Two qubits with XX coupling, and two modes with bond and quadrature coupling

With Pauli matrices X, Y, Z and untruncated oscillators a and b, in units of a's quantum,
H = −0.25X₁X₂ + a†a + 2b†b + 0.4X₁X₂(a + a†) + [0.6iY₁b† + h.c.].
Bound the ground energy E from below, by sums of squares and by constraints on the ground state's moments.

Bounds are rounded outwards (lower ones down, upper ones up). Gaps and percentages come from the printed numbers, unless stated otherwise.

H is real and commutes with X₂, X₁(−1)^(b†b) and Y₁Y₂. A Ritz state with up to 6 quanta gives E ≤ −0.53410306, which is S ≈ 0.284 below the uncoupled level at −0.250. Dropping the squares A†A with A = 0.4X₁X₂ + a and 2A†A with A = 0.3iY₁ + b leaves −0.34 − 0.25X₁X₂, so E ≥ −0.5900, a gap of 0.20 S.

Any other squares A†A may be dropped too, if what remains acts on the qubits alone. Letting A combine a, a†, b, b† and qubit operators of the same symmetry gives −0.5590, closing 55% of that gap. Further terms in A, the best pair first, with the runners-up in brackets:
Z₁X₂b and Z₁X₂b†: −0.5383, 92% closed (in their place, the pair with Z₁X₂a would reach about −0.5383 and that with iY₁b −0.5396).
iY₁b and iY₁b†: −0.53506, 98% closed (in their place, the pair with X₁X₂b would reach about −0.53654 and that with X₁X₂a −0.53714).
X₁X₂a and X₁X₂a†: −0.53458, 99% closed (in their place, the pair with iY₁a would reach about −0.53506 and that with Z₁X₂a −0.53506).

Pruned and rounded, such a certificate is H = R + Σ Qᵢⱼvᵢ†vⱼ, with Q positive semidefinite and given by its lower triangle:
v = (1, X₁X₂, a, a†, Z₁X₂b, Z₁X₂b†),
Q = [0.115; −0.125, 0.39; 0.005, 0.371, 0.994; −0.005, 0.029, 0, 0.006; −0.045, 0.516, 0.001, 0.102, 1.971; 0.045, −0.084, −0.102, −0.001, 0, 0.029].
Expanding reproduces H's terms with oscillators, here up to adjoints:
iY₁b: −0.516 − 0.084 = −0.6
X₁X₂a: 0.371 + 0.029 = 0.4
a†a: 0.994 + 0.006 = 1
b†b: 1.971 + 0.029 = 2
a: 0.005 − 0.005 = 0
Z₁X₂b: −0.045 + 0.045 = 0
Z₁X₂ab: −0.102 + 0.102 = 0
Z₁X₂b†a: 0.001 − 0.001 = 0
What remains is R = −0.54, so E ≥ −0.54. This short version closes 89% of the first gap.

Allowing every A that is linear in the oscillators is the same as minimizing ⟨H⟩ over moments of degree 2 with all ⟨A†A⟩ ≥ 0, and gives −0.53458. An eigenstate also has ⟨[H, O]⟩ = 0, which that optimum violates. For example, with shares from unrounded bounds:
[H, X₁X₂a] = −0.4 − X₁X₂a − 1.2(Z₁X₂ab − Z₁X₂b†a) has the mean 0.0044. Imposed alone, it closes 2.7% of what is left.
[H, iY₁b] = 0.6 − 2iY₁b + 0.5Z₁X₂b − 0.8(Z₁X₂ab + Z₁X₂a†b) has the mean −0.0015. Imposed alone, it closes under 1% of what is left.
[H, Z₁X₂b] = −0.6X₁X₂ + 0.5iY₁b − 2Z₁X₂b − 0.8i(Y₁ab + Y₁a†b) + 1.2(X₁X₂b² − X₁X₂b†b) has the mean −6.7e-4. Imposed alone, it closes under 1% of what is left.
A ground state has ⟨O†[H, O]⟩ ≥ 0 as well, since O cannot lower its energy. The cases that limit the fourth moments are
O = a²: ⟨0.8X₁X₂a†²a + 2a†²a²⟩ ≤ 0.
O = ab: ⟨0.6iY₁a†b†a + 0.4X₁X₂a†b†b + 3a†b†ab⟩ ≤ 0.
O = b²: ⟨1.2iY₁b†²b + 4b†²b²⟩ ≤ 0.

In the table O runs over the products whose commutator fits the degree, and ⟨Oᵢ†[H, Oⱼ]⟩ is a positive matrix.
constraints | moments | lower bound | gap/S | time
degree 2: squares | 17 | −0.53458 | 0.0017 | 10 ms
and [H, O] | 17 | −0.53453 | 0.0015 | 10 ms
and O†[H, O] | 17 | −0.53453 | 0.0015 | 20 ms
degree 4: squares alone | 75 | −0.53458 | 0.0017 | 50 ms
and O†[H, O] for O = a², ab, b² | 75 | −0.5341086 | 2.0e-5 | 40 ms
and [H, O] | 75 | −0.5341058 | 9.6e-6 | 40 ms
and O†[H, O] | 75 | −0.53410308* | 7.0e-8 | 0.1 s
*Proved, but the solver was too inaccurate to tell whether these constraints give more.
Squares of degree 4 alone gain nothing, as their quartic terms cannot cancel. The solver's residuals are bounded with the ground state's ‖aᵏψ‖ ≤ 0.4ᵏ and ‖bᵏψ‖ ≤ 0.3ᵏ, which follow from taking those powers for O. Maximizing ⟨H⟩ under the last row's constraints gives E ≤ −0.5341030 with no trial state.

With ⟨H⟩ held below the Ritz bound, the sixth row encloses these moments of the equal mixture of ground states:
moment | first row's optimum (uncertified) | proved
⟨X₁X₂⟩ | 0.912 | [0.9137, 0.9138]
⟨iY₁b⟩ | 0.213 | [0.2119, 0.2120]
⟨X₁X₂a⟩ | −0.353 | [−0.3512, −0.3511]
⟨a²⟩ | 0.141 | [0.1404, 0.1405]
⟨a†a⟩ | 0.136 | [0.1354, 0.1355]
⟨b†b⟩ | 0.048 | [0.0470, 0.0471]